Magnetization steps of spins 1/2 on a polyhedron of 8 triangles and 6 quadrilaterals

All 12 sites have spin s = 1/2. H = Σ J Sᵢ·Sⱼ over 24 bonds:
J = 1 on the path 1–2–…–12, 1–3, 1–6, 2–5, 4–6, 4–10, 5–9, 7–9, 7–10, 7–12, 8–11, 8–12, 9–11, 10–12
Bound the lowest energy E(S) of each total spin. With M the total Sᶻ, which M are provably the ground state's in H − hM?

Bounds on E(S) are rounded outwards (lower ones down, upper ones up), and the largest ε is rounded up. Gaps, steps and percentages come from the printed numbers.

The polarized state has E(6) = 24×0.25 = 6. A magnon Σ uᵢS⁻ᵢ lowers this by ε if εuᵢ = Σⱼ J sⱼ(uᵢ − uⱼ). Here Σⱼ J sⱼ is 1.5 on {1,2,3}, 2 on {4,5,6,8,11,12} and 2.5 on {7,9,10}, which leads to ε(ε³ − 4ε² + (17/4)ε − 1)(ε⁴ − 10ε³ + (73/2)ε² − (461/8)ε + 531/16)² = 0. The largest ε is the top root of ε⁴ − 10ε³ + (73/2)ε² − (461/8)ε + 531/16, just under 3.5308 (2-fold). Magnons are bosons whose hard cores and SᶻSᶻ repulsion (J > 0) only raise the energy, so E(6 − k) ≥ 6 − 3.5308k, and ε is the saturation field.

For S = 2, split H − 2M into solvable pieces, whose minima add up to a lower bound. S(A) sums the spins on the sites A, and a ⊗ b → c gives the sizes of two spins and of their sum. M′ is a piece's own M:
  S₁·S₆ − M′ is least at 1/2 ⊗ 1/2 → 0: −0.75 − 1×0 = −0.75; likewise S₂·S₅ and S₃·S₄
  S₄·S₁₀ − M′ is least at 1/2 ⊗ 1/2 → 0: −0.75 − 1×0 = −0.75; likewise S₅·S₉ and S₆·S₇
  0.5 S(1,2,3)² − M′ is least at spin 1/2: 0.5×0.75 − 1×(1/2) = −0.125
  0.5 S(4,5,6)² is least at spin 1/2: 0.5×0.75 = 0.375
  0.5 S(7,8,9)² − 0.5M′ is least at spin 1/2: 0.5×0.75 − 0.5×(1/2) = 0.125; likewise S(7,10,12)² and S(9,10,11)²
  0.5 S(8,11,12)² − 1.5M′ is least at spin 1/2: 0.5×0.75 − 1.5×(1/2) = −0.375
The pieces' fields total 2×1 = 2 on 1…6; 1 + 2×0.5 = 2 on 7, 9, 10; 1.5 + 0.5 = 2 on 8, 11, 12. Subtract the squares' s(s+1) terms, 6.75. The sum is −3×0.75 − 3×0.75 − 0.125 + 0.375 + 3×0.125 − 0.375 − 6.75 = −11, so at M = S, E(S) ≥ −11 + 2S.

A moment bound minimizes ⟨H⟩ requiring only ⟨O†O⟩ ≥ 0 for spin polynomials O of a given degree (at degree 3, scalars and vectors on connected sites), and that S² acts as S(S+1) in the moments used. From degree 2 it also uses two facts about a sector's lowest state: ⟨[H, Sᵢ·Sⱼ×Sₖ]⟩ = 0, and ⟨[O, [H, O]]⟩ ≥ 0 for O = Σ c Sᵢ·Sⱼ. At S = 2 the sizes are 16 (<0.1 s), 286 (0.4 s) and 1470 (3 s) moments. Certified bounds on E(S), with the pieces retuned for each S:
S | multiplets | magnons ≥ | pieces ≥ | degree 1 ≥ | degree 2 ≥ | degree 3 ≥ | trial ≤
5 | 11 | 2.469 | 2.166 | −3.478 | 2.446 | 2.469 | 2.470
4 | 54 | −1.062 | −1.500 | −6.086 | −0.566 | −0.456 | −0.404
3 | 154 | −4.593 | −4.500 | −8.160 | −2.995 | −2.852 | −2.768
2 | 275 | −8.124 | −7.000 | −9.708 | −4.798 | −4.671 | −4.568
1 | 297 | −11.654 | −7.500 | −10.737 | −5.973 | −5.826 | −5.709
0 | 132 | −15.185 | −7.500 | −11.251 | −6.462 | −6.408 | −6.404

Relative to the spectrum's width, about 6 + 6.404 = 12.404, the worst gaps to the trial energies are 71% for magnons (at S = 0), 20% for pieces (at S = 2), 48% for degree 1 (at S = 5), 2.1% for degree 2 (at S = 1) and 0.94% for degree 3 (at S = 1).

M = S is lowest wherever its trial energy − hS is below the lower bound − hS′ of every other spin S′. That proves these steps below saturation:
  M = 0 between h = 0 and −5.826 + 6.404 = 0.578
  M = 1 between h = −5.709 + 6.408 = 0.699 and −4.671 + 5.709 = 1.038
  M = 2 between h = −4.568 + 5.826 = 1.258 and −2.852 + 4.568 = 1.716
  M = 3 between h = −2.768 + 4.671 = 1.903 and −0.456 + 2.768 = 2.312
  M = 4 between h = −0.404 + 2.852 = 2.448 and 2.469 + 0.404 = 2.873
  M = 5 between h = 2.47 + 0.456 = 2.926 and 6 − 2.47 = 3.53
The widest of these, at 5/6 of the full M, spans 17% of the saturation field.